A spin-1 Coulomb problem with Rashba coupling, in a Zeeman field

In effective atomic units, H = ½p² + (S_xp_y − S_yp_x) − ½S_z − 1/r, with spin-1 matrices S. Enclose E, the second level with J_z = L_z + S_z = 1, in the 2D continuum.

Bounds, including intermediate ones, are rounded outwards (lower ones down, upper ones up), and each ε up to which W ≥ 0 is proved is rounded down. Gaps and percentages come from the printed numbers.

Without the attraction, H₀ has the lowest band ½p² − √(p_y² + p_x² + 0.5²). At its minimum the spin makes an angle with the field whose cosine is 0.5, and the energy is E₀ = −1²/2 − 0.5²/2 = −0.625.

Giving 0.205p² to the attraction puts its second level in this sector, n = 3/2, at −(2/9)/0.41. Then the band of H₀ − 0.205p² starts at −1²/1.18 − 0.59·0.5²/2 ≥ −0.9213. Together, E ≥ −1.4634.

To prove E ≥ ε, show that H − ε has at most one negative eigenvalue. For a share t of the kinetic energy, write H − ε = [t(p² + λ²)/2 − 1/r] + W. The bracket is diagonal in the Sturmians, which are Coulomb functions with the common exponent λ and ⟨1/r⟩ = 1. Its entries are tλn − 1, with n = radial nodes + |m| + ½, so only the first few are negative. If W ≥ 0, then W ≥ WP(PWP)⁻¹PW for any projector P (Aronszajn), and with P on a few Sturmians that leaves a finite matrix.

Now P takes all Sturmians with n ≤ N. The upper bound is Rayleigh–Ritz's in the same shells, with its own λ, and both are checked in interval arithmetic.
N | functions | λ | t | lower | upper | gap/binding | seconds, given λ
3/2 | 3 | 1.4 | 0.36 | −1.22 | −0.72 | 1.3 | 0.009
5/2 | 6 | 1.1 | 0.364 | −1.087 | −0.909 | 0.46 | 0.01
9/2 | 12 | 1.1 | 0.32 | −1.0148 | −1.0005 | 0.037 | 0.009
13/2 | 18 | 1.5 | 0.23 | −1.00888 | −1.00791 | 0.0025 | 0.009
19/2 | 27 | 1.2 | 0.294 | −1.0084620 | −1.0084520 | 2.6e-5 | 0.01
27/2 | 39 | 1.2 | 0.29 | −1.008457683 | −1.008457664 | 5.0e-8 | 0.01
The binding energy obeys 0.383457664 ≤ E₀ − E ≤ 0.383457683, and relative gaps use its lower end. The earlier lower bound falls short of the best upper one by 119% (shared kinetic energy).

At N = 19/2 and λ = 1.2, a small t leaves more Sturmians with tλn < 1, and a large t makes W ≥ 0 fail sooner:
t | 1/(tλ) | W ≥ 0 is proved up to ε = | lower
0.03 | 27.8 | −0.6584 | none found
0.07 | 11.9 | −0.7043 | none found
0.2 | 4.17 | −0.8690 | −1.008476
0.294 | 2.83 | −1.0082 | −1.0084620
0.58 | 1.44 | −1.6606 | −1.661

The best Ritz function's moments (uncertified) are ⟨1/r⟩ ≈ 0.603, ⟨r⟩ ≈ 2.17, ⟨S_xp_y − S_yp_x⟩ ≈ −0.753 and ⟨S_z⟩ ≈ 0.662. The weights of abs(m) = 0, 1 and 2 are 0.7055, 0.2506 and 0.0439.

Other levels, bounded the same way:
sector | level | lower | upper | level − E ≥ | ≤
J_z = 0 | 1 | −2.89642 | −2.89639 | −1.88797 | −1.88793
J_z = 2 | 1 | −1.16315 | −1.16314 | −0.15470 | −0.15468
J_z = −1 | 1 | −2.15760 | −2.15754 | −1.14915 | −1.14908
J_z = 1 | 1 | −2.95390 | −2.95389 | −1.94545 | −1.94543

Varying the Zeeman field:
Zeeman field | E₀ | binding at least | at most
0 | −0.5 | 0.28791 | 0.28792
0.25 | −0.53125 | 0.33470 | 0.33471
0.5 | −0.625 | 0.38345 | 0.38346
1 | −1 | 0.39583 | 0.39584
2 | −2 | 0.31551 | 0.31552
So the binding energy isn't monotonic in it.